A Delsarte–Yudin test of the axes through a regular simplex with 5 vertices as a ground state of 1/(r² + 1)² on ℝP³

N = 5 undirected axes in ℝ⁴ act as classical particles. Two at an angle θ have the distance r = sin θ. (As unit quaternions they are orientations of a rigid body, and θ is half the rotation angle.) The energy E sums 1/(r² + 1)² over all 10 pairs, and E₀ is its minimum. The candidate is the axes through the vectors in ℝ⁵ with 1 entry 4 and 4 entries −1, normalized, in the hyperplane of zero sum.

Bounds are rounded outwards (lower ones down, upper ones up).

Each has squared length 20. Moving j of the positive entries, in C(1, j) C(4, j) ways, lowers the dot product by 25j, so the inner product of the unit vectors is 1 − (5/4)j. For axes these inner products are squared.

With t = cos²θ, a pair has f(t) = 1/(2 − t)². The zonal polynomials of ℝP³ are P₁ = (4t − 1)/3, P₂ = (16t² − 12t + 1)/5, P₃ = (64t³ − 80t² + 24t − 1)/7, … Decimals are calculated from unrounded values, and then rounded.
t | partners n | f | P₁ | P₂ | P₃
1/16 | 4 | 256/961 | −1/4 | 1/16 | 13/448
So E/N = ½ Σ n f = 512/961. The candidate's structure factors S_k = 1 + Σ n P_k are S₁ = 0, S₂ = 5/4, S₃ = 125/112, so it's a 1-design. Any configuration's S_k are sums of squares, and for h = Σ c_k P_k,
2E/N = 5c₀ − h(1) + Σ n (f − h) + Σ_(k≥1) c_k S_k.
A bound needs h ≤ f and c₁, c₂, … ≥ 0.

Equality needs h to touch f at the candidate's value of t, tangentially. That takes degree 1, which the design's strength covers. At t = 1/16, f = 256/961 and f′ = 8192/29791, so the tangent is h = 9472/29791 + (6144/29791) P₁. The slack f − h = (256/29791)(t − 1/16)²(95 − 32t)/(2 − t)² is nonnegative on [0, 1).

Hence E₀/N ≥ (5c₀ − h(1))/2 = (5 × 9472/29791 − 15616/29791)/2. Both slack sums vanish exactly on the candidate, so it is a ground state, and 0.532778 ≤ E₀/N ≤ 0.532779. Newton's products have no negative coefficient on P₁, P₂, …, so the proof works for every f with nonnegative derivatives: the candidate is universally optimal in Cohn and Kumar's sense.